Is Seidl's plan optimal for three particles with a Lorentzian repulsion?

On a continuous line, the unit cells from x = 0 to 6 have constant densities ρ = A 0.3, B 0.3, C 0.3, D 0.4, E 0.8, F 0.9. Pairs at distance d repel with w = 6.25/(d² + 6.25). V is the least mean repulsion of any plan, a joint distribution of the 3 positions with density ρ.

Bounds on V are rounded outwards (lower ones down, upper ones up), and percentages come from the printed numbers. Numbers after “at least” are rounded down, and those after “within” up.

With ∫xρ = 11.3 and ∫x²ρ = 51.20, the mean d² of a pair is at most (51.20 − 127.69/3) ≈ 8.64, which would need a fixed centre of mass. As w is falling and convex in d², V ≥ 1.259.

The running totals of ρ are 0.3, 0.6, 0.9, 1.3, 2.1, 3. Seidl's plan puts particles where they reach t, t + 1 and t + 2, for t uniform in (0, 1), moving linearly through
t | positions | repulsion, at the unrounded positions
0 | 0, 3.25, 4.88 | 1.283
0.1 | 0.33, 3.5, 5 | 1.342
0.3 | 1, 4, 5.22 | 1.477
0.6 | 2, 4.38, 5.56 | 1.674
0.9 | 3, 4.75, 5.89 | 1.927
1 | 3.25, 4.88, 6 | 1.987
Integrating over t gives V ≤ 1.618791. The plan would be optimal if w were convex in d, but w is concave below d ≈ 1.44. The tangent at d = 2.5 stays under w down to 0, and using it on that stretch makes w convex and gives V ≥ 1.563984. The two differ because neighbours come within 1.13.

A plan on cell centres becomes a continuous one, with the same distances, when all particles slide together across their cells. This one gives V ≤ 1.653:
probability | cells | d | repulsion, rounded
0.2 | ADF | 3, 5, 2 | 0.410 + 0.200 + 0.610 = 1.220
0.1 | AEE | 4, 4, 0 | 0.281 + 0.281 + 1.000 = 1.562
0.3 | BEF | 3, 4, 1 | 0.410 + 0.281 + 0.862 = 1.553
0.3 | CEF | 2, 3, 1 | 0.610 + 0.410 + 0.862 = 1.882
0.1 | DDF | 0, 2, 2 | 1.000 + 0.610 + 0.610 = 2.220

For a lower bound, take any plan and round each coordinate up or down at random, independently and without bias, to a mesh of spacing h. That adds a variance of h²/6 on average, so if w″ ≤ κ the repulsion rises by at most κh²/6 for each pair, or κh²/2 in all. Here w″ peaks at d² = 6.25, and κ = 0.08 suffices. Whatever the plan, each cell's weight goes equally to its ends, giving node occupations m. So for any potential u on the nodes, the rounded plan costs at least the mesh bound, Σmu + min(repulsion − Σu), minimized over all their configurations. For h = 1, with an optimal u rounded:
x = 0, 1, 2, 3, 4, 5, 6: m = 0.15, 0.3, 0.3, 0.35, 0.6, 0.85, 0.45; u = 0, 0.21, 0.477, 0.872, 0.995, 0.995, 0.662
Rounded down, Σmu is 2.2519 and the minimum is −0.6475, with particles at 0, 3 and 5.

Finer meshes, with upper bounds from sliding plans across cells of side h (the best of which stands for V in gap/V), give
h | nodes | mesh bound | κh²/2, rounded up | V ≥ | V ≤ | gap/V | time
1 | 7 | 1.604 | 0.040 | 1.564 | 1.653 | 5.5% | <0.01 s
1/2 | 13 | 1.607 | 0.010 | 1.597 | 1.628 | 1.9% | <0.01 s
1/4 | 25 | 1.6145 | 0.0025 | 1.6120 | 1.6168 | 0.30% | 0.01 s
1/8 | 49 | 1.61505 | 0.00063 | 1.61442 | 1.61583 | 0.087% | 0.03 s
1/16 | 97 | 1.61522 | 0.00016 | 1.61506 | 1.61543 | 0.023% | 0.09 s
1/32 | 193 | 1.615273 | 0.000040 | 1.615233 | 1.615331 | 0.0061% | 0.7 s

In the finest mesh plan, particles can coincide, and the centre of mass has variance 0.28, against 0.33 in Seidl's. A particle's mean distance to its nearest neighbour, by its cell, is (uncertified)
cell | A | B | C | D | E | F
Seidl's plan | 3.12 | 2.69 | 2.06 | 1.49 | 1.22 | 1.22
mesh plan | 3.12 | 2.82 | 1.99 | 1.56 | 0.99 | 1.37

The best of these bounds are 1.615233 ≤ V ≤ 1.615331, so Seidl's plan is too high by at least 0.21%. Changing the range in w = s/(d² + s), and taking the better of the mesh h = 1/16 and the bounds from Seidl's plan:
s | V ≥ | V ≤ | Seidl's plan | which is
1 | 0.6130 | 0.6131 | 0.6131 | optimal, as the tangent at d = 1 leaves w unchanged at all its distances
2.25 | 1.01288 | 1.01323 | 1.01323 | within 0.035%, but not proved optimal
16 | 2.1371 | 2.1374 | 2.1595 | too high by at least 1.0%
56.25 | 2.64159 | 2.64171 | 2.66454 | too high by at least 0.86%